Finite-size gap criteria for a spin-1 chain with a polarized valence bond

On an infinite chain with the spin-1 states |+⟩, |0⟩, |−⟩, Ω has amplitudes ⋯A(s₁)A(s₂)⋯, where
A(+) = [[0,1], [0,0]]
A(0) = [[2,0], [0,−3]]
A(−) = [[0,0], [−1,0]]
In H = Σhᵢ, each h projects 2 adjacent sites on the kernel of their density matrix in Ω. Bound the bulk gap Δ.

All bounds are rounded outwards (lower ones down, upper ones up). The percentage width comes from the printed bounds, as does the factor after “at least”, which is rounded down.

The entries of A(s₁)A(s₂) give the 2-site states that occur in Ω:
(1,1): −|+−⟩ + 4|00⟩
(1,2): −3|+0⟩ + 2|0+⟩
(2,1): 3|0−⟩ − 2|−0⟩
(2,2): 9|00⟩ − |−+⟩
They span 4 of 9 dimensions. Products of length 2 span all 2×2 matrices and 3 sites have exactly 4 zero-energy states. So on any longer stretch those differ only by their end indices, and Ω is the infinite chain's only one. The range of h is the orthogonal complement, spanned by these orthogonal vectors (squared norms in brackets):
φ₁ = |++⟩ (1)
φ₂ = |−−⟩ (1)
φ₃ = 2|+0⟩ + 3|0+⟩ (13)
φ₄ = 4|+−⟩ + |00⟩ + 9|−+⟩ (98)
φ₅ = 2|0−⟩ + 3|−0⟩ (13)

H² is H plus anticommutators, and only those of overlapping terms can be negative. Projectors obey {h₁,h₂} ≥ −c(h₁ + h₂), where c² is the largest eigenvalue x < 1 of h₁h₂. Its distinct blocks with such an x above 0, with the inner products of the unnormalized vectors:
φ₁|0⟩, φ₃|+⟩ against |0⟩φ₁, |+⟩φ₃: [[0,2], [3,6]]; (169x − 36)(x − 1) = 0; x = 36/169
φ₁|−⟩, φ₃|0⟩, φ₄|+⟩ against |−⟩φ₁, |0⟩φ₃, |+⟩φ₄: [[0,0,4], [0,6,2], [9,3,36]]; (2401x − 324)(169x − 36)(x − 1) = 0; x = 36/169
φ₃|−⟩, φ₄|0⟩, φ₅|+⟩ against |−⟩φ₃, |0⟩φ₄, |+⟩φ₅: [[0,12,4], [18,1,12], [9,18,0]]; x = 0.158
So c ≤ 6/13: H² ≥ (1 − 2c)H gives Δ ≥ 1/13.

Finite-size criteria. Let εₘ be the least nonzero level of m consecutive terms. Here ε₂ ≥ 7/13, so for weights wⱼ the translates of (Σwⱼhⱼ)² sum to at least ε₂(Σwⱼ)²H/2, by Cauchy–Schwarz. That sum counts the products of terms n apart with weight qₙ = Σwⱼwⱼ₊ₙ. Compared with q₁H², it lacks only products of commuting terms, which are ≥ 0, and h² = h bounds its excess.
Knabe's flat weights: w = (1, 1), q = (2, 1), so H² + H ≥ (2²/2)·7/13H, and Δ ≥ 1/13.

The transfer map E(X) = ΣA(s)XA(s)ᵀ is [[4,1], [1,9]] on X₁₁,X₂₂ and −6 on X₁₂ (likewise transposed). From (x + 6)²(x² − 13x + 35) = 0 its top eigenvalue is λ = (13 + √29)/2, with left eigenvector L = diag(1, 5.193) and right R = diag(1, 5.193). The next in modulus is −6, so the correlation length is 2.34.

Upper bound. Superpose, with phases zˣ = e^(ikx), the states in which site x has B in place of A, where B(+) = e₂₂, B(0) = 2e₂₁, B(−) = 0 in matrix units eᵢⱼ. A term of H feels only the copies with B under it, and each φ with N ≠ 0 contributes (from unrounded λ, L and R, here and below):
φ | N = ⟨φ|BA + zAB⟩ | tr(N†LNR)/‖φ‖²
φ₁ | ze₁₂ | 5.1926
φ₃ | 4ze₁₁ − 9ze₂₂ | 169.23
φ₄ | −6ze₂₁ | 1.9075
The sum 176.33, over λ²tr(LR) = 2363.0, is the energy per site: 0.07462 at k = π. Copies 0,1,2,3 sites apart overlap by 0.186, −0.121, 0.0791, −0.0516, and the Fourier sum of all overlaps is the squared norm per site, 0.8837. So Δ ≤ 0.0845. The single mode Σₓe^(ikx)(Oₓ − ⟨O⟩)Ω with O = |0⟩⟨+| and k = π gives 0.0894. Optimizing B on 1, 2, 3, 4, 5 sites (8, 24, 72, 216, 648 parameters, 3 s) gives Δ ≤ 0.0845, 0.0844, 0.0843, 0.0843, 0.0843 at k = π.

The lower bounds from each length follow. A semidefinite program also finds a γ for which H² − γH splits into positive m-term pieces and positive distant products, so Δ ≥ γ.
m | largest matrix | εₘ ≥ | Knabe | unknowns in the program | γ | seconds
2 | 7 | 7/13 | 1/13 | 5 | 0.07694 | 0.02
3 | 19 | 0.3490 | 0.0235 | 59 | 0.0808 | 0.05
4 | 51 | 0.2563 | 0.0084 | 525 | 0.0825 | 0.3
5 | 141 | 0.2047 | 0.00587 | – | not run | 0.05
6 | 393 | 0.1732 | 0.00784 | – | not run | 0.4

So 0.0825 ≤ Δ ≤ 0.0843, a width of 2.1% of the upper bound. The level ε₆ exceeds Δ by a factor of at least 2.0.

Multiplying A(0) by t and rebuilding h gives these brackets, from γ on 4 terms and B on 4 sites:
t | correlation length | Δ
1/3 | 1.03 | 0.308 to 0.312
1/2 | 1.60 | 0.155 to 0.164
1 | 2.34 | 0.0825 to 0.0843
2 | 2.46 | 0.0772 to 0.0774
3 | 2.46 | 0.0769 to 0.0771